Three-photon Rabi model with a Kerr term: can a converged truncation be trusted?

A doublet (σz = ±1, σ₊ = σ₋† = |↑⟩⟨↓|) couples to an untruncated oscillator a. In units of a's quantum,
H = a†a + 0.5σz + 0.00375a†²a² + 0.05(a³ + a†³)(σ₊ + σ₋).
Among the states that H connects to |2,↓⟩ (two quanta), the lowest level seems to settle when a few are kept. Is that plateau the sector's ground energy?

Bounds are rounded outwards (lower ones down, upper ones up). Gaps and percentages come from the printed numbers, and the percentage for the plateau is rounded up.

a³σ₊ annihilates |2,↓⟩, and a†³σ₊ and a†³σ₋ alternately generate |2,↓⟩, |5,↑⟩, |8,↓⟩, |11,↑⟩, |14,↓⟩, …. In this chain d(n) = ⟨n|H|n⟩ and β(n) = ⟨n−1|H|n⟩², counting sites from 0.
|6j+2,↓⟩: d(2j) = (6j+2) − 0.5 + 0.00375(6j+2)(6j+1) = 0.135j² + 6.0675j + 1.5075, β(2j) = 0.0025(6j+2)(6j+1)(6j).
|6j+5,↑⟩: d(2j+1) = (6j+5) + 0.5 + 0.00375(6j+5)(6j+4) = 0.135j² + 6.2025j + 5.575, β(2j+1) = 0.0025(6j+5)(6j+4)(6j+3).
Thus d = 1.5075, 5.575, 7.71, 11.9125, 14.1825, 18.52, 20.925, 25.3975, … and β = 0, 0.15, 0.84, 2.475, 5.46, 10.2, 17.1, 26.565, ….

Cut after sites 1, 2, 3, 4, 6 and 8, the chain gives the upper bounds 1.47095074, 1.46972298, 1.46967284, 1.46967060, 1.46967048 and 1.46967048.

Further along, a flat wave of alternating sign has about this energy:
n | (d(n) + d(n+1))/2 | β(n+1) | β(n+2) | mean d minus both √β
2 | 9.81125 | 2.475 | 5.46 | 5.90
4 | 16.35125 | 10.2 | 17.1 | 9.02
10 | 37.59125 | 98.175 | 126.54 | 16.4
20 | 78.39125 | 655.2 | 751.74 | 25.4
40 | 180.24125 | 4766.25 | 5120.64 | 39.6
100 | 647.79125 | 70235.4 | 72335.34 | 114
200 | 1967.04125 | 550870.65 | 559119.84 | 477
400 | 6630.54125 | 4363341.15 | 4396038.84 | 2445

For any weight q > 0, a link can lower the energy by at most qψ(n)² + (β/q)ψ(n−1)², by a completed square. So H ≥ diag R, with R(n) = d(n) − q(n) − β(n+1)/q(n+1) and q(0) = 0. The weights q(2j) = 0.0025(6j+2)(6j+1) and q(2j+1) = 0.0025(6j+5)(6j+4) give, for n ≥ 1,
R(2j) = 0.135j² + 6.0675j + 1.5075 − 0.0025(6j+2)(6j+1) − (6j+3) = 0.045j² + 0.0225j − 1.4975,
R(2j+1) = 0.135j² + 6.2025j + 5.575 − 0.0025(6j+5)(6j+4) − (6j+6) = 0.045j² + 0.0675j − 0.475.
So the lowest energy is E ≥ R(0) = −1.4925.

Now keep up to 16 sites exact. Positive Schur pivots on those sites prove each lower bound. With S = d(0) − E ≈ 0.0378:
last site kept | lower (pivots) | upper (chain cut there) | gap/S | time
1 | −1.43 (tail) | 1.48 | 77 | 6 ms
3 | −1.28 (tail) | 1.47 | 73 | 5 ms
5 | −1.03 (tail) | 1.47 | 66 | 6 ms
8 | −0.64 | 1.47 | 56 | 6 ms
12 | 0.31 | 1.47 | 31 | 6 ms
15 | 1.4696704736 | 1.4696704737 | 2.6e-9 | 7 ms
(tail): set by the least R further out.

So the plateau is the lowest level, to within 0.00002% of S. The last trial state peaks on site 0, |2,↓⟩, with ⟨a†a⟩ ≈ 2.03 and ⟨σz⟩ ≈ −0.981 (uncertified). The first bound is short by 7836% of S.